Which solvable potential comes closest to an ion with a frozen exponential core?

In the continuum in three dimensions, H = −½∇² + V(r) in atomic units, with V(r) = −2/r − 2(1/r + 3)e^(−6r). With n radial nodes, bound the levels (n = 1, ℓ = 0), (n = 0, ℓ = 2), (n = 1, ℓ = 1) and (n = 2, ℓ = 0) by pointwise comparison with solvable potentials. Errors, in brackets, are relative to the binding energy.

Bounds are rounded outwards (lower ones down, upper ones up). Errors and the gap come from the printed numbers.

Let U be V plus the centrifugal term. If U − W ≥ c everywhere, min–max puts each level above c plus W's level, and U − W ≤ c puts it below. Each c is proved in interval arithmetic, for rounded parameters. Only some of the forms tried are listed. On each side the last is the best, leaving aside any that barely improves on a simpler one. Errors are measured from the middle of the node count's interval.

For n = 1, ℓ = 0, U = −2/r − 2(1/r + 3)e^(−6r), and a validated node count gives −0.6432 < E < −0.6431.
- The Kratzer form, W = ½[s(s − 1)/r² − b/r], has the level ½[−b²/(2n + 2s)²]. With s = 0.71 and b = 4.99: W = −0.10295/r² − 2.495/r and U − W ≥ 0, tightest at r ≈ 0.15 and ∞. Adding ½[−(4.99/3.42)²] ≈ −1.0644 gives E ≥ −1.065 (66%).
- The Eckart form, W = ½[s(s − 1)α²/sinh²(αr) − bα coth(αr)], has the level ½[−b²/(2n + 2s)² − α²(n + s)²] if b > 2α(n + s)². With α = 0.56, s = 0.9 and b = 6.18: W = −0.014112/sinh²(0.56r) − 1.7304 coth(0.56r) and U − W ≥ 1.1485, tightest at r ≈ 0.10 and 2.1. Adding ½[−(6.18/3.8)² − 1.064²] ≈ −1.8885 gives E ≥ −0.740 (15%).
- Coulomb, with s = 1 and b = 4: W = −2/r and U − W ≤ 0, tightest at r = ∞. Adding ½[−(4/4)²] ≈ −0.5000 gives E ≤ −0.500 (22%).
- From above, the search found no gain from moving s away from 1 in the Coulomb form.
The gap is 37%. This is how far the two best curves lie from U:
r | 0.32 | 1.4 | 2.2 | 3.3 | 4.7
probability inside r | 2% | 14% | 49% | 85% | 98%
Eckart, below | 1.000 | 0.082 | 0.0004 | 0.065 | 0.175
Coulomb, above | 1.796 | 0.002 | 0.00001 | 2×10⁻⁸ | 4×10⁻¹²

For n = 0, ℓ = 2, U = −2/r − 2(1/r + 3)e^(−6r) + 3/r², and a validated node count gives −0.2222789 < E < −0.2222788.
- Kratzer, with s = 2.91 and b = 3.8: W = 2.77905/r² − 1.9/r and U − W ≥ −0.01132, tightest at r ≈ 4.4. Adding ½[−(3.8/5.82)²] ≈ −0.21315 gives E ≥ −0.2245 (1.0%).
- The oscillator form, W = ½[s(s − 1)/r² + b²r²], has the level ½[b(4n + 2s + 1)]. With s = 3 and b = 0.0954: W = 3/r² + 0.00455058r² and U − W ≤ −0.4971, tightest at r ≈ 6.0. Adding ½[0.0954·7] ≈ 0.3339 gives E ≤ −0.163 (27%).
- Coulomb, with s = 3 and b = 4: W = 3/r² − 2/r and U − W ≤ 0, tightest at r = ∞. Adding ½[−(4/6)²] ≈ −0.2222222 gives E ≤ −0.222222 (0.026%).

For n = 1, ℓ = 1, U = −2/r − 2(1/r + 3)e^(−6r) + 1/r², and a validated node count gives −0.22601 < E < −0.22600.
- Kratzer, with s = 1.85 and b = 3.85: W = 0.78625/r² − 1.925/r and U − W ≥ −0.00658, tightest at r ≈ 5.7. Adding ½[−(3.85/5.7)²] ≈ −0.22811 gives E ≥ −0.2347 (3.8%).
- Oscillator, with s = 2 and b = 0.0436: W = 1/r² + 0.00095048r² and U − W ≤ −0.2949, tightest at r ≈ 10. Adding ½[0.0436·9] ≈ 0.1962 gives E ≤ −0.098 (57%).
- Coulomb, with s = 2 and b = 4: W = 1/r² − 2/r and U − W ≤ 0, tightest at r = ∞. Adding ½[−(4/6)²] ≈ −0.22222 gives E ≤ −0.2222 (1.7%).

For n = 2, ℓ = 0, U = −2/r − 2(1/r + 3)e^(−6r), and a validated node count gives −0.2612 < E < −0.2611.
- Kratzer, with s = 0.64 and b = 4.83: W = −0.1152/r² − 2.415/r and U − W ≥ 0, tightest at r ≈ 0.16 and ∞. Adding ½[−(4.83/5.28)²] ≈ −0.4184 gives E ≥ −0.419 (60%).
- Eckart, with α = 0.2, s = 0.82 and b = 5.5: W = −0.002952/sinh²(0.2r) − 0.55 coth(0.2r) and U − W ≥ 0.3242, tightest at r ≈ 5.1. Adding ½[−(5.5/5.64)² − 0.564²] ≈ −0.6345 gives E ≥ −0.311 (19%).
- Coulomb, with s = 1 and b = 4: W = −2/r and U − W ≤ 0, tightest at r = ∞. Adding ½[−(4/6)²] ≈ −0.2222 gives E ≤ −0.222 (15%).

By these comparisons, the step from (n = 2, ℓ = 0) up to (n = 1, ℓ = 1) is between −0.02 and 0.09, which leaves their order open.